Raising a lower bound with T1 and T2 operators, a few at a time: one N=N bond of triazene with its N1–N2–N3–H6 dihedral at 0°

Triazene (H₃N₃, SMILES NN=N, with its heavy atoms numbered from the left), with its N1–N2–N3–H6 dihedral at 0°. Bond lengths in Å: N2–N3 1.22. We keep 4 electrons in 4 localized RHF/def2-SVP orbitals, and freeze the other 20. Filled in the mean field: 1 = σ(N2–N3), 2 = π(N2–N3). Empty: 3 = π*(N2–N3), 4 = σ*(N2–N3).

Let a_p and b_p remove an up and a down electron from orbital p, and E_pq = a_p†a_q + b_p†b_q. Then H = Σ h_pq E_pq + ½ Σ (pq|rs) (E_pq E_rs − δ_qr E_ps) is defined by these rounded integrals, with h_pq = h_qp and (pq|rs) = (qp|rs) = (rs|pq). Any others are set to zero. That can drop small repulsion integrals. With that and the rounding, this H is only a model of the active space. Energies are in millihartree.
h11 = −3219, h22 = −2206, h33 = −1801, h44 = −1654, h14 = 12, h23 = −1
(11|11) = 893, (11|22) = 611, (11|33) = 585, (11|44) = 793, (22|22) = 543, (22|33) = 528, (22|44) = 591, (33|33) = 559, (33|44) = 591, (44|44) = 775
(12|12) = 73, (13|13) = 26, (14|14) = 181, (23|23) = 159, (24|24) = 34, (34|34) = 42
(11|14) = 13, (11|23) = 14, (22|14) = −15, (22|23) = −19, (33|14) = 28, (33|23) = 33, (44|14) = −2
(12|13) = 8, (12|24) = −4, (12|34) = 50, (13|24) = 28, (13|34) = 8, (14|23) = 130

E₀ is the lowest energy of this finite-basis H for N↑ = 2 up and N↓ = 2 down electrons. Write u_p = a_p†a_p and d_p = b_p†b_p for the occupations. ⟨H⟩ is linear in the moments, the expectation values of normal-ordered products, which make up the reduced density matrices (RDMs). As H is real, we can take the state to be real, so that a product and its adjoint have the same moment. We also average every state over exchanging up and down, so that ⟨d1⟩ = ⟨u1⟩ and so on. Minimizing ⟨H⟩ over all values of the moments that meet a chosen set of necessary conditions is a semidefinite program, and gives a lower bound (the variational 2-RDM method, or bootstrap).

The N-representability conditions that we impose are:
- Sum rules: ⟨(N↑ − 2)X⟩ = ⟨(N↓ − 2)X⟩ = 0, where X is 1, a_p†a_q or b_p†b_q.
- The square O†O has ⟨O†O⟩ ≥ 0 for every real combination O of the operators in a chosen basis, so that their moment matrix ⟨A†B⟩ is positive semidefinite. It has a block for each way of changing N↑ and N↓, up to exchanging them: a†a (with b†b and 1), a†b, aa, ba, a†a†, a†b†, a and a†. Complete blocks give the P (pair), Q (hole pair) and G (particle–hole) conditions.

For a cubic operator O, the three-body terms cancel in the anticommutator {O†, O} = O†O + OO†, which we take as its square. So ⟨{O†, O}⟩ ≥ 0 is one more condition on the same moments (Erdahl). Cubic operators in the basis get blocks of their own, with entries ⟨{A†, B}⟩. The blocks are a†aa (with b†ba) and b†aa, which if complete give the T2 condition, and aaa and baa, which give T1.

This H is small enough to diagonalize, so we do that first. To make a trial state, we take the main kets of the exact lowest state, and optimize and round their amplitudes. This trial state, which we don't normalize, gives an upper bound. In its kets, pq creates the singlet pair a_p†b_q† + a_q†b_p†, and pp creates a_p†b_p†.
ψ = 500|11 22⟩ − 85|11 33⟩ − 27|22 44⟩ − 16|14 23⟩ + 11|12 34⟩ + 10|11 23⟩ − 8|11 44⟩ + 8|33 44⟩ − 5|22 33⟩ − 2|14 22⟩ + 2|14 33⟩
Its energy is U ≈ −7175.195, and its correlation energy, counted from its first ket, is 59. The orbitals hold 1.99, 1.93, 0.07 and 0.02 electrons, each rounded separately. By the gap we mean U minus the lower bound, and by a gain or loss a rise or fall of the lower bound. We also use E₀ to judge our progress and decide when to stop.

We start with every linear and quadratic operator in the basis. The bound is then −7176.756.

At each step we look for single operators or small groups that would rule out the current minimizer, and shortlist them, mainly by cheap estimates that use ψ. We try each candidate by solving again, and keep the one that raises the bound most per operator. Those that we show or work through are picked afterwards: the winner, and a sample that favours large gains and violations. Choices are made before rounding, and ties or very near ties are broken arbitrarily. Gains, losses and computed bounds follow from the rounded gaps, so a very small gain or loss shows as zero. Moments, matrix entries, weights and other diagnostics are each rounded from unrounded values, so they can disagree in the last digits, or show as zero when small. Numbers are computed in floating point unless they are called proved. Proved bounds are rounded outwards, and the windows between them come from the printed numbers, as do percentages. By the minimizer we mean the optimal moments, taken near their analytic centre if they aren't unique.

In tables, O combines the new operators, and perhaps some already in the basis, so that its square has a negative average at the minimizer.

Steps 1 to 4, showing only what we keep:
step | gap | add | O | ⟨{O†, O}⟩ | in ψ | gain
1 | 1.561 | b1†a4a1, b1†a3a2, b2†a4a2 | b1†a4a1 − b1†a3a2 + 0.6 b2†a4a2 | −0.0030 | 0.00017 | 0.314
2 | 1.247 | b2†a3a1 | b1†a4a1 + 0.5 b1†a3a2 − 0.1 b2†a3a1 | −0.00025 | 0.000071 | 0.197
3 | 1.050 | b3†a4a2, b3†a4a3 | b3†a4a3 − 0.2 b2†a3a1 − 0.2 b3†a4a2 | −0.0016 | 0.00067 | 0.347
4 | 0.703 | b3†a2a1 | b3†a4a3 − 0.55 b2†a3a1 − 0.1 b3†a4a2 + 0.06 b3†a2a1 | −0.00039 | 0.000046 | 0.141

The dual solution is a certificate: it writes ⟨H⟩ as the bound plus nonnegative terms, such as weighted squares. A term's slack is its value in ψ, so the slacks add up to the gap and show where the bound, or ψ, falls short. In a tight certificate, an operator's square can therefore have a large weight only if the operator nearly annihilates ψ. A certificate's split into squares isn't unique, so squares that we quote in different places can come from different splits.

Step 5. The gap is 0.562. We try 22 candidates, and show 10.
Terms with most slack, taking at most one from each block: the square of a1†a4 + b1†b4 + 0.31 a2†a3 + 0.31 b2†b3 + … with weight 701 has 0.25.
(a) The minimizer has ⟨a1†b1†b3a2⟩ = −0.0006 (0.0002 in ψ; coefficient 32 in ⟨H⟩, counting every term with this moment) and ⟨u1d3⟩ = 0.0300 (0.0296 in ψ). For A = b1†a3a2, B = b3†a3a1, C = b2†a4a2 and D = b3†a4a2,
⟨{A†, A}⟩ = ⟨u1⟩ − ⟨u1d2⟩ − ⟨u1d3⟩ + ⟨u2u3⟩ = 0.00027
⟨{A†, B}⟩ = −⟨a1†b1†b3a2⟩ = 0.00060, ⟨{B†, B}⟩ = ⟨u3⟩ + ⟨u1u3⟩ − ⟨u1d3⟩ − ⟨u3d3⟩ = 0.0061
⟨{A†, C}⟩ = −⟨a1†b4†b3a2⟩ = 0.00120, ⟨{B†, C}⟩ = 0, ⟨{C†, C}⟩ = ⟨u2⟩ + ⟨u2u4⟩ − ⟨u2d2⟩ − ⟨u2d4⟩ = 0.0060
⟨{A†, D}⟩ = −⟨a1†b4†b3a3⟩ = −0.00024, ⟨{B†, D}⟩ = ⟨a1†a3†a4a2⟩ = −0.0118, ⟨{C†, D}⟩ = ⟨a2†a3⟩ − ⟨d2a2†a3⟩ − ⟨d4a2†a3⟩ = −0.0040, ⟨{D†, D}⟩ = ⟨u3⟩ + ⟨u2u4⟩ − ⟨u2d3⟩ − ⟨u3d4⟩ = 0.0313
So O = A − 0.5B − 0.3C − 0.2D has ⟨{O†, O}⟩ = −0.00048, against 0.00027 in ψ.
Adding b3†a3a1 gains 0.081.
(b) The minimizer has ⟨a1†b1†b3a2⟩ = −0.0006 (0.0002 in ψ; coefficient 32 in ⟨H⟩) and ⟨u1d3⟩ = 0.0300 (0.0296 in ψ). For A = b1†a3a2, B = b2†a2a1 and C = b2†a3a1,
⟨{A†, A}⟩ = ⟨u1⟩ − ⟨u1d2⟩ − ⟨u1d3⟩ + ⟨u2u3⟩ = 0.00027
⟨{A†, B}⟩ = ⟨a1†b1†b3a2⟩ = −0.00060, ⟨{B†, B}⟩ = ⟨u2⟩ + ⟨u1u2⟩ − ⟨u1d2⟩ − ⟨u2d2⟩ = 0.0023
⟨{A†, C}⟩ = −⟨a1†b1†b2a2⟩ = −0.0022, ⟨{B†, C}⟩ = ⟨u1a2†a3⟩ − ⟨d2a2†a3⟩ = −0.0039, ⟨{C†, C}⟩ = ⟨u2⟩ + ⟨u1u3⟩ − ⟨u1d2⟩ − ⟨u2d3⟩ = 0.031
So O = A + 0.4B + 0.1C has ⟨{O†, O}⟩ = −0.00028, against 0.00040 in ψ.
Adding b2†a2a1 gains 0.072.
Gains from other candidates: b2†a4a3 → 0.073; b4†a4a1 → 0.016; b4†a3a2 → 0.020; b4a2a1, b2a4a1 and b1a4a3 → 0.032; b4a2a1 and b1a4a2 → 0.042; b3a3a1 and b4a4a1 → 0.011; b4a3a1 and b1a4a3 → 0.033; b1a4a1, b4a3a2 and b2a4a3 → 0.019.
We keep b3†a3a1, which takes two electrons from σ(N2–N3) and π*(N2–N3) and puts one into π*(N2–N3). The new certificate has b3†a3a1 in the square of b2†a4a2 + 0.88 b2†a3a1 − 0.6 b1†a3a2 − 0.27 b3†a4a3 + 0.23 b3†a3a1 + …, with weight 359, and its cross terms with b3†a3a1 supply 44 of the coefficient 80 of ⟨u3a1†a4⟩ in ⟨H⟩.

Step 6. The gap is 0.481. We try 22 candidates, and show 8.
(a) For A = b4a2a1, B = b2a4a1 and C = b1a4a2,
⟨{A†, A}⟩ = 1 − ⟨u1⟩ − ⟨u2⟩ − ⟨u4⟩ + ⟨u1u2⟩ + ⟨u1d4⟩ + ⟨u2d4⟩ = 0.00185
⟨{A†, B}⟩ = ⟨a2†b4†b2a4⟩ = −0.00147, ⟨{B†, B}⟩ = 1 − ⟨u1⟩ − ⟨u2⟩ − ⟨u4⟩ + ⟨u1u4⟩ + ⟨u1d2⟩ + ⟨u2d4⟩ = 0.0008
⟨{A†, C}⟩ = −⟨a1†b4†b1a4⟩ = −0.00340, ⟨{B†, C}⟩ = ⟨a1†b2†b1a2⟩ = 0.0021, ⟨{C†, C}⟩ = 1 − ⟨u1⟩ − ⟨u2⟩ − ⟨u4⟩ + ⟨u1d2⟩ + ⟨u1d4⟩ + ⟨u2u4⟩ = 0.0055
So O = A + 0.7B + 0.3C has ⟨{O†, O}⟩ = −0.00048, against 0.000015 in ψ.
Adding b4a2a1, b2a4a1 and b1a4a2 gains 0.034, though none of them helps alone.
(b) The minimizer has ⟨u3d3⟩ = 0.0286 (0.0281 in ψ). For A = b3†a4a3, B = b2†a3a1, C = b3†a2a1 and D = b2†a4a3,
⟨{A†, A}⟩ = ⟨u3⟩ + ⟨u3u4⟩ − ⟨u3d3⟩ − ⟨u3d4⟩ = 0.002238
⟨{A†, B}⟩ = ⟨a1†b3†b2a4⟩ = 0.006903, ⟨{B†, B}⟩ = ⟨u2⟩ + ⟨u1u3⟩ − ⟨u1d2⟩ − ⟨u2d3⟩ = 0.03129
⟨{A†, C}⟩ = ⟨a1†a2†a4a3⟩ = 0.03144, ⟨{B†, C}⟩ = −⟨a2†b2†b3a3⟩ = 0.16538, ⟨{C†, C}⟩ = ⟨u3⟩ + ⟨u1u2⟩ − ⟨u1d3⟩ − ⟨u2d3⟩ = 0.959
⟨{A†, D}⟩ = ⟨a2†a3⟩ − ⟨d3a2†a3⟩ − ⟨d4a2†a3⟩ = 0.0208, ⟨{B†, D}⟩ = −⟨u3a1†a4⟩ + ⟨d2a1†a4⟩ = −0.0022, ⟨{C†, D}⟩ = 0, ⟨{D†, D}⟩ = ⟨u2⟩ − ⟨u2d3⟩ − ⟨u2d4⟩ + ⟨u3u4⟩ = 0.96
So O = A − 0.54B + 0.06C − 0.02D has ⟨{O†, O}⟩ = −0.000080, against 0.000019 in ψ.
Adding b2†a4a3 gains 0.025.
Gains from other candidates: b2†a2a1 → 0.012; b4†a3a2 → 0.004; b4a2a1 and b2a4a1 → 0.027; b4a2a1, b2a4a1 and b4a4a2 → 0.032; b4a2a1 and b1a4a2 → 0.018; b2a3a1, b4a3a2 and b2a4a3 → 0.003.
We keep b2†a4a3, which takes two electrons from π*(N2–N3) and σ*(N2–N3) and puts one into π(N2–N3). To see why b3†a4a2 and b2†a4a3 go together, note that (b3†a4a2)†|11 33⟩ = −(b2†a4a3)†|11 22⟩. These kets have amplitudes −85 and 500 in ψ, so they cancel in the adjoint of b3†a4a2 − 0.17 b2†a4a3. Its square averages to 0.0025 in ψ, against 0.031 for b3†a4a2 alone. The new certificate has b2†a4a3 in the square of b3†a3a1 + 0.93 b3†a4a2 − 0.37 b2†a3a1 − 0.31 b2†a4a2 − 0.12 b2†a4a3 + …, with weight 174, and its cross terms with b2†a4a3 supply −13 of the coefficient −76 of ⟨d2a2†a3⟩ in ⟨H⟩.

Step 7. The gap is 0.456. We try 20 candidates, and show 10.
Slack in each block or other part of the certificate, leaving out any that rounds to zero: a†a 0.384, a†b 0.004, ba 0.008, a†b† 0.049, b†aa 0.011.
(a) For A = b2a4a1 and B = b1a4a2,
⟨{A†, A}⟩ = 1 − ⟨u1⟩ − ⟨u2⟩ − ⟨u4⟩ + ⟨u1u4⟩ + ⟨u1d2⟩ + ⟨u2d4⟩ = 0.000779
⟨{A†, B}⟩ = ⟨a1†b2†b1a2⟩ = 0.002117, ⟨{B†, B}⟩ = 1 − ⟨u1⟩ − ⟨u2⟩ − ⟨u4⟩ + ⟨u1d2⟩ + ⟨u1d4⟩ + ⟨u2u4⟩ = 0.00549
So O = A − 0.4B has ⟨{O†, O}⟩ = −0.000036, against 0.0000052 in ψ.
Adding b2a4a1 and b1a4a2 gains 0.002, though neither helps alone.
(b) The minimizer has ⟨u4d4⟩ = 0.0037 (0.0033 in ψ). For A = b2†a3a2 and B = b4†a4a3,
⟨{A†, A}⟩ = ⟨u2⟩ + ⟨u2u3⟩ − ⟨u2d2⟩ − ⟨u2d3⟩ = 0.00078
⟨{A†, B}⟩ = ⟨a2†b4†b2a4⟩ = −0.00149, ⟨{B†, B}⟩ = ⟨u4⟩ + ⟨u3u4⟩ − ⟨u3d4⟩ − ⟨u4d4⟩ = 0.0019
So O = A + 0.7B has ⟨{O†, O}⟩ = −0.00038, against 0.000015 in ψ.
Adding b2†a3a2 and b4†a4a3 gains 0.037, though neither helps alone.
(c) For A = b2a4a1 and B = b4a2a1,
⟨{A†, A}⟩ = 1 − ⟨u1⟩ − ⟨u2⟩ − ⟨u4⟩ + ⟨u1u4⟩ + ⟨u1d2⟩ + ⟨u2d4⟩ = 0.00078
⟨{A†, B}⟩ = ⟨a2†b4†b2a4⟩ = −0.00149, ⟨{B†, B}⟩ = 1 − ⟨u1⟩ − ⟨u2⟩ − ⟨u4⟩ + ⟨u1u2⟩ + ⟨u1d4⟩ + ⟨u2d4⟩ = 0.0019
So O = A + 0.7B has ⟨{O†, O}⟩ = −0.00038, against 0.000015 in ψ.
Adding b4a2a1 and b2a4a1 gains 0.037, though neither helps alone.
Gains from other candidates: b1†a3a1, b2†a3a2 and b4†a4a3 → 0.048; b2†a2a1 → 0.004; b4†a3a2 → 0.006; b4a2a1, b2a4a1 and b1a4a2 → 0.048; b4a3a1 and b3a4a1 → 0.001; b4a3a2 and b3a4a2 → 0.000; b4a3a2 and b2a4a3 → 0.014.
We keep b2†a3a2 and b4†a4a3.

Step 8. The gap is 0.419. We try 22 candidates, and show 4.
Terms with most slack: the square of a1†a4 + b1†b4 + 0.3 a2†a3 + 0.3 b2†b3 + … with weight 700 has 0.23.
Gains from some candidates: b2†a2a1 → 0.002; b4†a3a2 → 0.014; b4†a4a2 → 0.001; b4a3a1 and b1a4a3 → 0.013.
A larger group can help where its members can't. So when progress is slow, we may also add many of a block's operators at once, and repeatedly drop those that the certificate needs least. Of the groups along the way that are small enough for one step (never over 14) and keep over 15% of the gain that the pruning starts with, we take the one that gains most per operator. Blocks that are hardly violated or lack fewer than four operators are left out. A dash means that the operators added gain too little to be worth pruning, or that pruning left no such group. In block a†aa the pruning starts from only 64 of the missing operators.
block | lowest eigenvalue if complete | missing operators | gain from all | group left by pruning | its gain | per operator
a†aa | −0.00059 | 88 | 0.402 | – | – | –
b†aa | −0.00038 | 13 | 0.073 | b1†a2a1, b2†a2a1, b4†a4a1, b4†a3a2, b4†a4a2 | 0.047 | 0.0094
baa | −0.00038 | 24 | 0.073 | b1a2a1, b4a2a1, b1a3a1, b2a4a1, b1a4a2, b4a4a3 | 0.038 | 0.0063
We keep b4†a3a2, which takes two electrons from π(N2–N3) and π*(N2–N3) and puts one into σ*(N2–N3).

Step 9. The gap is 0.405. We try 23 candidates, and show 5.
add | O | ⟨{O†, O}⟩ | in ψ | gain
b1†a3a1 | (no short one found with round coefficients and a sizeable violation) | – | – | 0.009
b1†a3a1, b1†a4a2, b4†a2a1 | b1†a3a1 − b4†a4a3 + 0.12 b1†a4a2 − 0.015 b4†a2a1 | −0.000072 | 0.0000076 | 0.020
b1†a4a3, b4†a3a1, b4†a4a2 | b4†a4a2 + 0.32 b4†a3a1 − 0.25 b4†a4a3 − 0.04 b1†a4a3 | −0.000038 | 0.000020 | 0.006
b4a3a1, b1a4a3 | b1a4a3 + 0.6 b4a3a1 | −0.000048 | 0.0000052 | 0.008
b4a3a2, b2a4a2, b2a4a3 | b4a3a2 − 0.7 b2a4a3 + 0.07 b2a4a2 | −0.000063 | 0.000018 | 0.013
We keep b1†a3a1, which takes two electrons from σ(N2–N3) and π*(N2–N3) and puts one into σ(N2–N3). The new certificate has b1†a3a1 in the square of b4†a4a3 − 0.53 b1†a3a1 + 0.2 b2†a3a2, with weight 308, and its cross terms with b1†a3a1 supply 65 of the coefficient 146 of ⟨a1†b2†b1a2⟩ in ⟨H⟩.

Step 10. The gap is 0.396. We try 22 candidates, and show 3.
add | O | ⟨{O†, O}⟩ | in ψ | gain
b1†a4a2, b1†a4a3, b4†a2a1 | b1†a3a1 − 0.7 b2†a3a2 − 0.63 b4†a4a3 + 0.3 b1†a4a2 − 0.03 b4†a2a1 + 0.007 b1†a4a3 | −0.000071 | 0.000018 | 0.016
b2†a4a1 | (no short one found with round coefficients and a sizeable violation) | – | – | 0.012
b4a3a2, b2a4a3, b3a4a3 | b4a3a2 − 0.7 b2a4a3 − 0.014 b3a4a3 | −0.000056 | 0.0000003 | 0.012
We keep b2†a4a1, which takes two electrons from σ(N2–N3) and σ*(N2–N3) and puts one into π(N2–N3). Since b2†a4a1 takes an electron from the nearly empty σ*(N2–N3), and its adjoint puts an electron into the nearly full σ(N2–N3), both nearly annihilate ψ, and its square averages to only 0.0003 there. The new certificate has b2†a4a1 in the square of b4†a4a3 − 0.68 b1†a3a1 + 0.61 b2†a4a1 + 0.16 b2†a3a2, with weight 372, and its cross terms with b2†a4a1 supply 73 of the coefficient 88 of ⟨a1†a4†a3a2⟩ in ⟨H⟩.

Step 11. The gap is 0.384. We try 12 candidates, and show 8.
(a) For A = b4†a4a1, B = b2†a2a1 and C = b3†a2a1,
⟨{A†, A}⟩ = ⟨u4⟩ + ⟨u1u4⟩ − ⟨u1d4⟩ − ⟨u4d4⟩ = 0.000867
⟨{A†, B}⟩ = −⟨a2†b4†b2a4⟩ = 0.001328, ⟨{B†, B}⟩ = ⟨u2⟩ + ⟨u1u2⟩ − ⟨u1d2⟩ − ⟨u2d2⟩ = 0.00232
⟨{A†, C}⟩ = −⟨a2†b4†b3a4⟩ = −0.0002, ⟨{B†, C}⟩ = ⟨a2†a3⟩ − ⟨d1a2†a3⟩ − ⟨d2a2†a3⟩ = −0.0197, ⟨{C†, C}⟩ = ⟨u3⟩ + ⟨u1u2⟩ − ⟨u1d3⟩ − ⟨u2d3⟩ = 0.96
So O = A − 0.7B − 0.014C has ⟨{O†, O}⟩ = −0.000048, against 0.0000003 in ψ.
Adding b2†a2a1 and b4†a4a1 gains 0.018, and separately they gain 0.001 and 0.008.
(b) For A = b4a3a2, B = b2a4a3 and C = b3a4a3,
⟨{A†, A}⟩ = 1 − ⟨u2⟩ − ⟨u3⟩ − ⟨u4⟩ + ⟨u2u3⟩ + ⟨u2d4⟩ + ⟨u3d4⟩ = 0.000867
⟨{A†, B}⟩ = −⟨a2†b4†b2a4⟩ = 0.001328, ⟨{B†, B}⟩ = 1 − ⟨u2⟩ − ⟨u3⟩ − ⟨u4⟩ + ⟨u2d3⟩ + ⟨u2d4⟩ + ⟨u3u4⟩ = 0.00232
⟨{A†, C}⟩ = −⟨a2†b4†b3a4⟩ = −0.0002, ⟨{B†, C}⟩ = −⟨a2†a3⟩ + ⟨d3a2†a3⟩ + ⟨d4a2†a3⟩ = −0.0197, ⟨{C†, C}⟩ = 1 − 2⟨u3⟩ − ⟨u4⟩ + ⟨u3u4⟩ + ⟨u3d3⟩ + ⟨u3d4⟩ = 0.96
So O = A − 0.7B − 0.014C has ⟨{O†, O}⟩ = −0.000048, against 0.0000003 in ψ.
Adding b4a3a2, b2a4a3 and b3a4a3 gains 0.004, though none of them helps alone.
Gains from other candidates: b1†a4a2 → 0.005; b2†a2a1 → 0.001; b3†a4a1 → 0.001; b3†a3a2 → 0.001; b4†a3a1 → 0.001; b4†a4a1 → 0.008.
We keep b2†a2a1 and b4†a4a1. The new certificate has b2†a2a1 in the square of b4†a3a2 + 0.79 b4†a4a1 − 0.47 b2†a2a1 + 0.44 b3†a4a2 + …, with weight 550.

Step 12. The gap is 0.366. We try 4 candidates, and show 2.
Gains from some candidates: b1†a4a2 → 0.003; b4†a2a1 → 0.003.
We again add many operators at once and prune them. In block a†aa the pruning starts from only 64 of the missing operators.
block | lowest eigenvalue if complete | missing operators | gain from all | group left by pruning | its gain | per operator
a†aa | −0.00042 | 88 | 0.349 | u2a1, a2†a4a3, u3a1, a3†a4a2, u3a4, u4a1, d1a1, b1†b3a3, d1a4, b1†b4a4, d2a1, b2†b4a3, b2†b3a4, b3†b2a4 | 0.045 | 0.0032
b†aa | −0.000023 | 8 | 0.020 | b1†a2a1, b1†a4a2, b1†a4a3, b3†a3a2, b4†a2a1, b4†a3a1, b4†a4a2 | 0.020 | 0.0029
baa | −0.000023 | 24 | 0.020 | b1a2a1, b1a3a1, b4a3a1, b3a4a1, b4a4a2, b1a4a3, b4a4a3 | 0.014 | 0.0020
We keep u2a1, a2†a4a3, u3a1, a3†a4a2, u3a4, u4a1, d1a1, b1†b3a3, d1a4, b1†b4a4, d2a1, b2†b4a3, b2†b3a4 and b3†b2a4.

Step 13. The gap is 0.321. We try 22 candidates, and show 1.
Slack by part: a†a 0.129, a†b 0.001, ba 0.077, a†b† 0.026, a†aa 0.076, b†aa 0.012.
add | O | ⟨{O†, O}⟩ | in ψ | gain
d3a1 | (no short one found with round coefficients and a sizeable violation) | – | – | 0.036
We keep d3a1, which takes two electrons from σ(N2–N3) and π*(N2–N3) and puts one into π*(N2–N3).

Steps 14 to 24, showing only what we keep:
step | gap | add | O | ⟨{O†, O}⟩ | in ψ | gain
14 | 0.285 | a4†a3a2 | (no short one found with round coefficients and a sizeable violation) | – | – | 0.059
15 | 0.226 | b3†b2a1 | (no short one found with round coefficients and a sizeable violation) | – | – | 0.020
16 | 0.206 | b1†a4a3, b4†a3a1, b4†a4a2 | b4†a4a2 + 0.3 b4†a3a1 − 0.3 b4†a4a3 − 0.04 b1†a4a3 | −0.00013 | 0.000035 | 0.028
17 | 0.178 | a2†a3a1 | (no short one found with round coefficients and a sizeable violation) | – | – | 0.008
18 | 0.170 | b1†a2a1 | b1†a2a1 + 0.18 b4†a3a1 − 0.1 b1†a3a1 − 0.02 b1†a4a3 | −0.000030 | 0.000015 | 0.009
19 | 0.161 | b4†a2a1 | (no short one found with round coefficients and a sizeable violation) | – | – | 0.011
20 | 0.150 | b4†b3a2 | (no short one found with round coefficients and a sizeable violation) | – | – | 0.016
21 | 0.134 | b4†b2a2 | (no short one found with round coefficients and a sizeable violation) | – | – | 0.011
22 | 0.123 | d3a4 | (no short one found with round coefficients and a sizeable violation) | – | – | 0.008
23 | 0.115 | b1†b3a2 | (no short one found with round coefficients and a sizeable violation) | – | – | 0.005
24 | 0.110 | u1a4 | (no short one found with round coefficients and a sizeable violation) | – | – | 0.004

At step 7 we also tried adding many operators at once and pruning them, but got no better small group. With 44 operators added, the bound is −7175.301 and the gap is 0.106. We stop here to keep the program small.

Gains from completing one block: a†aa → 0.089; b†aa → 0.004; aaa → 0.000; baa → 0.004.
Completing every cubic block would leave a gap of 0.017.

The sum-of-squares certificate for the conditions that we chose, rounded to rational numbers and verified in exact arithmetic, proves E₀ ≥ −7175.302. These are some of its main squares:
weight | operator | slack
1460 | u4a1 + 0.9 u2a1 + 0.82 u3a1 − 0.58 d2a1 + … | 0.032
692 | b1†a3a2 + 0.42 b3†a4a3 − 0.2 b2†a4a2 − 0.14 b2†a3a1 + … | 0.006
396 | b4†a4a2 + 0.88 b1†a2a1 + 0.47 b4†a3a1 − 0.17 b1†a3a1 + … | 0.005
241 | b4†a4a3 + 0.8 b2†a4a1 − 0.7 b1†a3a1 − 0.14 b1†a2a1 + … | 0.0005
80 | b4†a4a1 − 0.61 b2†a2a1 − 0.46 b3†a4a2 − 0.39 b3†a3a1 + … | 0.001
71 | b3†a4a3 − 0.93 b1†a4a1 − 0.52 b4†a3a2 + 0.38 b2†a4a2 + … | 0.001
Note that u2a1|11 22⟩ = d2a1|11 22⟩. So this ket of ψ is annihilated by u2a1 − d2a1. Its square averages to 0.009 in ψ, against 1.0 for u2a1 alone.
Since b4†a3a2 takes an electron from the nearly empty π*(N2–N3), and its adjoint takes an electron from the nearly empty σ*(N2–N3), both nearly annihilate ψ, and its square averages to only 0.0003 there.

With the trial state, we have proved −7175.302 ≤ E₀ ≤ −7175.195, a window of 0.107, or 0.18% of ψ's correlation energy. Our earlier diagonalization gave E₀ ≈ −7175.210, so the lower bound is off by 0.092 and the upper by 0.015.